Binary alloy on the bcc lattice, with V₁, V₂, V₃ and W

The infinite bcc lattice consists of the integer points (x, y, z) with all three coordinates even or all odd, with metric R² = x² + y² + z². Each site has an occupation n = 0 or 1, and H = Σ V nᵢnⱼ + Σ W nᵢnⱼnₖ, counting each pair once, with couplings labelled by symmetry class. A solute atom has n = 1, and a host atom n = 0. W acts on every image of the right triangle (0,0,0), (2,0,0), (0,2,0) (12 per site).

class | R² | example | pairs per site
1 | 3 | (0,0,0) to (1,1,1) | 4
2 | 4 | (0,0,0) to (2,0,0) | 3
3 | 8 | (0,0,0) to (2,2,0) | 6

Bound the least energy per site E₀ at each concentration θ from 0 to 1, for (V₁, V₂, V₃, W) = (5, 4, −1, 2), (10, 2, 7, −3), (12, 10, 3, −3) and (3, 2, −1, 1).

With spatial averages θ = ⟨n⟩, P = ⟨nᵢnⱼ⟩ and T = ⟨nᵢnⱼnₖ⟩, the energy per site is E = 4V₁P₁ + 3V₂P₂ + 6V₃P₃ + 12WT. An inequality that holds in every state of a small cluster can be averaged over all the cluster's symmetry images. That makes it a linear constraint on these moments in any configuration, periodic or not. Below, a, b, c, … are the values on a cluster's sites, in order, and brackets give the classes of their pairs. Coexisting domains of two structures attain the chord between their points (θ, E). Kanamori's method proves a chord to be E₀ by writing E minus the chord as a sum of nonnegative terms.

For (5, 4, −1, 2), E = 20P₁ + 12P₂ − 6P₃ + 24T. A search of periodic cells suggests these structures, with moments (θ, P₁, P₂, P₃, T):
I: the pure host; (0, 0, 0, 0, 0); E = 0
II: solute atoms only where x + y + z ≡ 0 mod 4 (4-site cell, D0₃ order); (1/4, 0, 0, 1/4, 0); E = −3/2
III: solute atoms only where x + y + z ≡ 0, 1 mod 4 (4-site cell, B32 order); (1/2, 1/4, 0, 1/2, 0); E = 2
IV: host atoms only where x + y + z ≡ 0 mod 3 (3-site cell, space group P-3m1); (2/3, 5/12, 1/3, 1/2, 1/6); E = 40/3
V: host atoms only at (0,0,0), with periods (1,1,1), (−1,3,−1), (−1,−1,3) (4-site cell, space group R-3m); (3/4, 9/16, 1/2, 1/2, 1/4); E = 81/4
VI: host atoms only at (0,0,0), with periods (2,2,2), (2,−2,2), (−2,2,2) (8-site cell, space group Im-3m); (7/8, 3/4, 3/4, 3/4, 5/8); E = 69/2
VII: the pure solute; (1, 1, 1, 1, 1); E = 50

On the right triangle a (0,0,0), b (2,0,0), c (0,2,0) [ab, ac in class 2; bc in 3; abc in T], ⟨b(1−a)(1−c) + c(1−a)(1−b)⟩ = 2θ − 2P₂ − 2P₃ + 2T, so L₁ = θ − P₂ − P₃ + T ≥ 0.
Chord I–II is exact, as E + 6θ = 6L₁ + 20P₁ + 18P₂ + 18T ≥ 0.
On the tetrahedron a (0,0,0), b (2,0,0), c (1,−1,1), d (1,1,1) [ac, ad, bc, bd in 1; ab, cd in 2], the integer N = a+b+c+d has ⟨N⟩ = 4θ and ⟨N²⟩ = 4θ + 8P₁ + 4P₂, so (N−1)(N−2) ≥ 0 gives L₂ = 1 − 4θ + 4P₁ + 2P₂ ≥ 0.
Chord II–III is exact, as E − (14θ − 5) = 6L₁ + 5L₂ + 8P₂ + 18T ≥ 0.
On the sites of L₁, L₃ = ⟨(1−a)(1−b)(1−c)⟩ = 1 − 3θ + 2P₂ + P₃ − T ≥ 0.
On the sites of L₂, N = a+b+c+d has ⟨N⟩ = 4θ and ⟨N²⟩ = 4θ + 8P₁ + 4P₂, so (N−2)(N−3) ≥ 0 gives L₄ = 3 − 8θ + 4P₁ + 2P₂ ≥ 0.
On the square a (0,0,0), b (2,0,0), c (0,2,0), d (2,2,0), add these lines, whose means follow the arrows:
  a + b + c + d → 4θ
  −2(ab + ac + bd + cd) → −8P₂
  −2(ad + bc) → −4P₃
  3(abc + abd + acd + bcd) → 12T
Over 2⁴ states the least sum is 0, so L₅ = θ − 2P₂ − P₃ + 3T ≥ 0.
Chord III–IV is exact, as E − (68θ − 32) = 14L₁ + 17L₃ + 5L₄ + 9L₅ ≥ 0.
On a (0,0,0), b (2,0,0), c (0,2,0), d (2,2,0), e (1,1,1) [ae, be, ce, de in 1; ab, ac, bd, cd in 2; ad, bc in 3], N = a+b+c+d+e has ⟨N⟩ = 5θ and ⟨N²⟩ = 5θ + 8P₁ + 8P₂ + 4P₃, so (N−3)(N−4) ≥ 0 gives L₆ = 6 − 15θ + 4P₁ + 4P₂ + 2P₃ ≥ 0.
Chord IV–V is exact, as E − (83θ − 42) = 24L₁ + 12L₃ + 4L₅ + 5L₆ ≥ 0.
On (0,0,0), (2,2,0) [in class 3], L₇ = ⟨(1−a)(1−b)⟩ = 1 − 2θ + P₃ ≥ 0.
On a (1,1,−1), b (0,0,0), c (2,0,0), d (0,2,0), e (2,2,0), f (1,−1,1), g (−1,1,1), k (1,1,1), l (3,1,1), m (1,3,1), o (0,0,2), p (2,0,2), r (0,2,2), s (2,2,2), t (1,1,3), add:
  −2(b + e + p) − 3(d + o + r + s) − 4(a + f + g + l + m + t) → −42θ
  ab + ac + ad + ae + bf + bg + bk + cf + ck + cl + dg + dk + dm + ek + el + em + fo + fp + go + gr + ko + kp + kr + ks + lp + ls + mr + ms + ot + pt + rt + st → 32P₁
  −(dr + or + rs) − 2(bd + bo + de + es + op + ps) − 3(ak + bc + ce + cp + fk + gk + kl + km + kt) → −42P₂
  −(br + cd + co + cs + er + pr) → −6P₃
  afk + agk + akl + akm + bcd + bce + bco + bcp + bdo + bdr + bor + cde + cep + ces + cop + cps + der + des + ers + fgk + fkl + fkt + gkm + gkt + klm + klt + kmt + opr + ops + prs → 30T
Over 2¹⁵ states the least sum is −30, so L₈ = 15 − 21θ + 16P₁ − 21P₂ − 3P₃ + 15T ≥ 0.
Chord V–VI is exact, as E − (114θ − 261/4) = (195/4)L₁ + (87/2)L₃ + 3L₇ + (5/4)L₈ ≥ 0.
On (0,0,0), (1,1,1) [in class 1], L₉ = ⟨(1−a)(1−b)⟩ = 1 − 2θ + P₁ ≥ 0.
Chord VI–VII is exact, as E − (124θ − 74) = 60L₁ + 36L₃ + 18L₇ + 20L₉ ≥ 0.

The formation energies E − 50θ are −14 (II), −23 (III), −20 (IV), −69/4 (V) and −37/4 (VI). A linear program at fixed θ also bounds E₀, starting from the range that the one-site moment leaves each term alone (Fréchet's inequalities). The table gives its bound at the θ of II, III, IV, V and VI as larger clusters are admitted, and the worst gap there, relative to the 15/2 by which III beats a random arrangement with the same θ, which has E = 19/2.

θ | 1/4 | 1/2 | 2/3 | 3/4 | 7/8 | gap
each term alone (Fréchet) | −3/2 | −3 | 20/3 | 35/2 | 135/4 | 89%
plus L on ≤ 3 sites | −3/2 | −3 | 26/3 | 19 | 69/2 | 67%
plus L on ≤ 4 sites | −3/2 | 2 | 40/3 | 19 | 69/2 | 17%
plus L on ≤ 5 sites | −3/2 | 2 | 40/3 | 81/4 | 69/2 | 0
plus L on ≤ 15 sites | −3/2 | 2 | 40/3 | 81/4 | 69/2 | 0

For (10, 2, 7, −3), E = 40P₁ + 6P₂ + 42P₃ − 36T. The candidates are:
I: θ = 0, E = 0
VIII: solute atoms only at (0,0,0), with periods (2,2,2), (2,−2,2), (−2,2,2) (8-site cell, space group Im-3m); (1/8, 0, 0, 0, 0); E = 0
IX: solute atoms only where 2x + z ≡ 0 mod 5 (5-site cell, space group I4/m); (1/5, 0, 1/15, 0, 0); E = 2/5
X: solute atoms only where z ≡ 0 mod 3 (3-site cell, C11b order); (1/3, 0, 2/9, 1/9, 1/9); E = 2
XI: solute atoms only where x ≡ 0 mod 2 (2-site cell, B2 order); (1/2, 0, 1/2, 1/2, 1/2); E = 6
XII: host atoms only where z ≡ 0 mod 3 (3-site cell, C11b order); (2/3, 1/3, 5/9, 4/9, 4/9); E = 58/3
VII: θ = 1, E = 52

On (0,0,0), (2,0,0), (0,2,0) [bc in class 3; abc in T], L₁₀ = ⟨bc(1−a)⟩ = P₃ − T ≥ 0.
Chord I–VIII is exact, as E = 36L₁₀ + 40P₁ + 6P₂ + 6P₃ ≥ 0.
On the sites of L₈, add:
  −4(a + b + c + d + e + f + g + l + m + o + p + r + s + t) − 8k → −64θ
  4(ab + ac + ad + ae + bf + bg + bk + cf + ck + cl + dg + dk + dm + ek + el + em + fo + fp + go + gr + ko + kp + kr + ks + lp + ls + mr + ms + ot + pt + rt + st) → 128P₁
  4(ak + bc + bd + bo + ce + cp + de + dr + es + fk + gk + kl + km + kt + op + or + ps + rs) → 72P₂
  4(af + ag + al + am + be + bp + br + cd + co + cs + do + ds + ep + er + fg + fl + ft + gm + gt + lm + lt + mt + os + pr) → 96P₃
  −3(bcd + bce + bco + bcp + bde + bdo + bdr + bop + bor + cde + cep + ces + cop + cps + der + des + dor + drs + eps + ers + opr + ops + ors + prs) − 4(afk + agk + akl + akm + fgk + fkl + fkt + gkm + gkt + klm + klt + kmt) → −120T
Over 2¹⁵ states the least sum is −8, so L₁₁ = 1 − 8θ + 16P₁ + 9P₂ + 12P₃ − 15T ≥ 0.
Chord VIII–IX is exact, as E − ((16/3)θ − 2/3) = 26L₁₀ + (2/3)L₁₁ + (88/3)P₁ + 8P₃ ≥ 0.
On the tetrahedron a (0,0,0), b (2,0,0), c (0,2,0), d (0,0,2) [ab, ac, ad in 2; bc, bd, cd in 3], N = b+c+d−a has ⟨N⟩ = 2θ and ⟨N²⟩ = 4θ − 6P₂ + 6P₃, so N(N−1) ≥ 0 gives L₁₂ = θ − 3P₂ + 3P₃ ≥ 0.
Chord IX–X is exact, as E − (12θ − 2) = 6L₁₀ + 2L₁₁ + 4L₁₂ + 8P₁ ≥ 0.
On the rhombus a (1,−1,−1), b (0,0,0), c (2,0,0), d (1,1,1) [ab, ac, bd, cd in 1; bc in 2; ad in 3], N = a+b+c+d has ⟨N⟩ = 4θ and ⟨N²⟩ = 4θ + 8P₁ + 2P₂ + 2P₃, so (N−1)(N−2) ≥ 0 gives L₁₃ = 1 − 4θ + 4P₁ + P₂ + P₃ ≥ 0.
Chord X–XI is exact, as E − (24θ − 6) = 36L₁₀ + 6L₁₃ + 16P₁ ≥ 0.
On the sites of L₁₃, N = a+b+c+d has ⟨N⟩ = 4θ and ⟨N²⟩ = 4θ + 8P₁ + 2P₂ + 2P₃, so (N−2)(N−3) ≥ 0 gives L₁₄ = 3 − 8θ + 4P₁ + P₂ + P₃ ≥ 0.
Chord XI–XII is exact, as E − (80θ − 34) = 16L₉ + 36L₁₀ + 6L₁₄ ≥ 0.
On (0,0,0), (2,0,0), (0,2,0) [ab, ac in 2; bc in 3], (b+c−a)(b+c−a−1) ≥ 0 gives L₁₅ = θ − 2P₂ + P₃ ≥ 0.
On the tetrahedron a (0,0,0), b (2,0,0), c (0,2,0), d (0,0,2) [ab, ac, ad in 2; bc, bd, cd in 3; abc, abd, acd in T], L₁₆ = ⟨bcd(1−a) + (1−a)(1−b)(1−c)(1−d)⟩ = 1 − 4θ + 3P₂ + 3P₃ − 3T ≥ 0.
Chord XII–VII is exact, as E − (98θ − 46) = 40L₉ + 18L₁₀ + 6L₁₅ + 6L₁₆ ≥ 0.
The formation energies E − 52θ are −13/2 (VIII), −10 (IX), −46/3 (X), −20 (XI) and −46/3 (XII). At θ = 1/2 the linear program's bound, with Fréchet's inequalities always kept, drops from 6 to 5 without L₁₀. No other single L matters there.

For (12, 10, 3, −3), E = 48P₁ + 30P₂ + 18P₃ − 36T. The candidates are:
I: θ = 0, E = 0
VIII: θ = 1/8, E = 0
XIII: solute atoms only where x − 4y + z ≡ 0 mod 12 (6-site cell, space group C2/m); (1/6, 0, 0, 1/36, 0); E = 1/2
XI: θ = 1/2, E = 6
XIV: host atoms only at (0,0,0), (2,0,0), (0,0,2), with periods (2,2,2), (2,−2,2), (−2,2,2) (8-site cell, space group Im-3m); (5/8, 1/4, 1/2, 1/2, 1/2); E = 18
VII: θ = 1, E = 60

On (0,0,0), (2,0,0), (0,2,0) [ab, ac in class 2; abc in T], ⟨ab(1−c) + ac(1−b)⟩ = 2P₂ − 2T, so L₁₇ = P₂ − T ≥ 0.
Chord I–VIII is exact, as E = 18L₁₀ + 18L₁₇ + 48P₁ + 12P₂ ≥ 0.
Chord VIII–XIII is exact, as E − (12θ − 3/2) = (3/2)L₁₁ + (27/2)L₁₇ + 24P₁ + 3P₂ ≥ 0.
On a (0,0,0), b (2,0,0), c (0,2,0), d (2,2,0), e (1,−1,1), f (−1,1,1), g (1,1,1), k (0,0,2), l (2,0,2), m (0,2,2), o (2,2,2), add:
  2(d + o) − 2(a + b + c + e + f + g + k + l + m) → −14θ
  4(ae + af + ek + fk) + 2(ag + be + bg + cf + cg + dg + el + fm + gk + gl + gm + go) → 40P₁
  4ak + 2(ab + ac + bl + cm + do + eg + fg + kl + km) → 22P₂
  4ef + 2(al + am + bc + bk + ck + lm) − 2(ad + ko) → 12P₃
  2(bf + ce + em + fl) − 2(de + df + eo + fo) → 0, in a further class 4, with R² = 11
  2(bm + cl) − 2(ao + dk) → 0, in a further class 5, with R² = 12
  abd + acd + klo + kmo − (abk + abl + ack + acm + akl + akm + bdl + bdo + bkl + blo + cdm + cdo + ckm + cmo + dlo + dmo) − 2(abc + bcd + klm + lmo) − 4efg → −24T
Over 2¹¹ states the least sum is −2, so L₁₈ = 1 − 7θ + 20P₁ + 11P₂ + 6P₃ − 12T ≥ 0.
Chord XIII–XI is exact, as E − ((33/2)θ − 9/4) = (3/4)L₁₁ + (27/4)L₁₇ + (3/2)L₁₈ + 6P₁ ≥ 0.
Chord XI–XIV is exact, as E − (96θ − 42) = 6L₄ + 24L₉ + 18L₁₀ + 18L₁₇ ≥ 0.
Chord XIV–VII is exact, as E − (112θ − 52) = 48L₉ + 6L₁₀ + 4L₁₆ + 18L₁₇ ≥ 0.
The formation energies E − 60θ are −15/2 (VIII), −19/2 (XIII), −24 (XI) and −39/2 (XIV). At θ = 1/2 the linear program's bound drops from 6 to 141/26 without L₁₇. No other single L matters there.

For (3, 2, −1, 1), E = 12P₁ + 6P₂ − 6P₃ + 12T. The candidates are:
I: θ = 0, E = 0
II: θ = 1/4, E = −3/2
III: θ = 1/2, E = 0
IV: θ = 2/3, E = 6
V: θ = 3/4, E = 39/4
XV: host atoms only where x − 4y + z ≡ 0 mod 12 (6-site cell, space group C2/m); (5/6, 2/3, 2/3, 25/36, 19/36); E = 85/6
VI: θ = 7/8, E = 33/2
VII: θ = 1, E = 24

Chord I–II is exact, as E + 6θ = 6L₁ + 12P₁ + 12P₂ + 6T ≥ 0.
Chord II–III is exact, as E − (6θ − 3) = 6L₁ + 3L₂ + 6P₂ + 6T ≥ 0.
Chord III–IV is exact, as E − (36θ − 18) = 12L₁ + 9L₃ + 3L₄ + 3L₅ ≥ 0.
Chord IV–V is exact, as E − (45θ − 24) = 18L₁ + 6L₃ + 3L₆ ≥ 0.
On a cluster of 13 sites, optimized weights (not listed), checked on all 2¹³ states, give L₁₉ = 11 − 18θ + 12P₁ − 10P₂ − 3P₃ + 9T ≥ 0.
Chord V–XV is exact, as E − (53θ − 30) = 22L₁ + 19L₃ + L₁₉ ≥ 0.
Chord XV–VI is exact, as E − (56θ − 65/2) = (51/2)L₁ + 21L₃ + (1/2)L₈ + 4L₉ ≥ 0.
Chord VI–VII is exact, as E − (60θ − 36) = 30L₁ + 18L₃ + 6L₇ + 12L₉ ≥ 0.
The formation energies E − 24θ are −15/2 (II), −12 (III), −10 (IV), −33/4 (V), −35/6 (XV) and −9/2 (VI).

The searches whose results were kept took 3 s.